Ground state of 29 particles with the inverse-cube repulsion 1/r³ in a 2D harmonic trap

29 identical classical particles move in 2 dimensions, each with the energy U = ρ²/2 at distance ρ from the centre. Each of the 406 pairs adds v = 1/r³, with r the straight-line distance. Enclose the lowest energy E₀ over all configurations.

Bounds are rounded outwards (lower ones down, upper ones up). Gaps come from the printed bounds.

The tangent in r² at r = 2.45 gives v ≥ 0.16999 − 0.016993r² (rounded outwards). As Σ_pairs r² ≤ 29 Σρ², each particle is left with U − 0.492797ρ² ≥ 0, and E₀ ≥ 69.0. A regular 29-gon at ρ = 3.25 has the distances 0.703, 1.397, 2.075, 2.729, 3.351, 3.934, 4.47, 4.954, 5.38, 5.743, 6.038, 6.263, 6.414, 6.49. Unrounded, they give v = 2.88, 0.367, 0.112, 0.0492, 0.0266, 0.0164, 0.0112, 0.00822, 0.00642, 0.00528, 0.00454, 0.00407, 0.00379, 0.00366, with U = 5.2813, so E₀ ≤ 255.

The best of 600 numerical descents (one mirror line), with its particles grouped by ρ, and with distances and energies from the unrounded positions:
particles | ρ | azimuths φ (°) | nearest r | ΣU | Σv within
4 | 0.71 to 0.84 | 59 179 261 337 | 1.023 | 1.209 | 3.896
1 | 1.21 | 119 | 1.055 | 0.733 | 0
9 | 1.67 to 1.94 | 13 50 86 152 188 224 262 299 336 | 1.08 to 1.17 | 14.889 | 6.634
1 | 2.344 | 119 | 1.133 | 2.747 | 0
14 | 2.83 to 3.13 | 0 25 49 74 99 139 164 189 213 238 262 286 311 336 | 1.17 to 1.24 | 61.194 | 7.984
Pairs between rows add 1.976 (1 with 2), 9.795 (1 with 3), 0.292 (1 with 4), 2.615 (1 with 5), 2.198 (2 with 3), 0.687 (2 with 4), 0.687 (2 with 5), 1.186 (3 with 4), 14.281 (3 with 5), 1.616 (4 with 5). The total, verified and rounded up, gives E₀ ≤ 134.62.

Let K(x, x′) = Σ_m K_m(ρ, ρ′) cos m(φ − φ′). If each K_m is a positive semidefinite form in a few functions of ρ, then Σ_ij K, with i = j included, is a sum of squares. Subtracting it and sharing the one-body terms among the pairs gives E₀ ≥ 406 min [v − 2K(x, x′) + W(x) + W(x′)] with W = [U − K(x, x)]/28. With functions adapted to the trial configuration above, a semidefinite program picks K at sampled positions, and the minimum is then bounded rigorously on small cells, and far out by the growth of U. Its dual, the relaxed optimum, is a pair distribution that no configuration need have. The table gives its (uncertified) particle count and mean ρ in zones cut midway between the rows above. Gaps are relative to 29a|v′(a)| = 54.3, with a = 1.17 the median nearest distance.
functions for m = 0, 1, … | relaxed optimum | lower bound | gap | seconds
4 2 2 1 1 | 5.71 at 0.68, 2.22 at 1.34, 12.95 at 1.92, 4.43 at 2.29, 3.69 at 3.05 | 100.9 | 62% | 4.0
5 3 3 2 2 2 1 1 | 3.09 at 0.77, 5.34 at 1.13, 4.38 at 1.66, 9.75 at 2.49, 6.44 at 2.86 | 117.8 | 31% | 4.6
7 5 4 4 3 3 3 2 2 1 1 1 | 2.57 at 0.54, 5.02 at 1.3, 5.89 at 1.76, 4.67 at 2.45, 10.85 at 2.94 | 129.87 | 8.7% | 7.0
9 7 7 6 6 5 5 4 4 3 3 2 2 2 1 1 1 1 | 3.47 at 0.74, 2.56 at 1.14, 9.39 at 1.93, 0.24 at 2.42, 13.34 at 2.98 | 133.70 | 1.7% | 16
11 9 9 8 8 8 7 7 6 6 5 5 4 4 4 3 3 3 2 2 2 1 1 1 | 4.27 at 0.8, 1.06 at 1.21, 9.46 at 1.87, 0.49 at 2.25, 13.72 at 2.96 | 133.97 | 1.2% | 38

A harmonic costs nothing on a thin ring where its own sum vanishes. On the trial's largest row, the unrounded angles give Σ_ij cos m(φ − φ′) = 0.44, 0.47, 0.4, 0.42, 0.21, 0.47, 0.57, 0.68, 0.79, 2.49, 2.65, 4.8, 8.27, 43.62 for m = 1 to 14. Of the best kernel's gap of 0.65 (with shares from unrounded values), 13% is the trial's Σ_ij K, led by m = 3 (3%). Passing from sampled positions to whole cells loses 51%, and the rest is pairs above the minimum.

The number n of particles with ρ < 2.125 is 14 in the trial and 14.70 in the best kernel's relaxed optimum. Adding up the table's zones by their means would give 14.79, but the cut runs through a zone. Once n is fixed, pairs with two, one or no particles there can have separate minima. For n = 14 a new kernel gives 91 × 0.329974 + 210 × 0.330279 + 105 × 0.33043 ≥ 134.08. One more kernel is made for n = 0 to 13 together and one for n = 15 to 29 together (75 s in all), and each n takes the best bound from any kernel, the earlier ones included:
n | E, at least
0 | 134.17
1 | 134.16
2 | 134.15
3 | 134.14
4 to 5 | 134.13
6 to 8 | 134.12
9 to 10 | 134.11
11 to 12 | 134.10
13 to 14 | 134.09
15 | 134.08
16 to 17 | 134.07
18 to 19 | 134.06
20 | 134.05
21 to 22 | 134.04
23 | 134.03
24 | 134.02
25 to 26 | 134.01
27 | 134.00
28 | 133.99
29 | 133.98
No value of n is ruled out. In all, 133.98 ≤ E₀ ≤ 134.62, a gap of 1.2% against the tangent's 121%.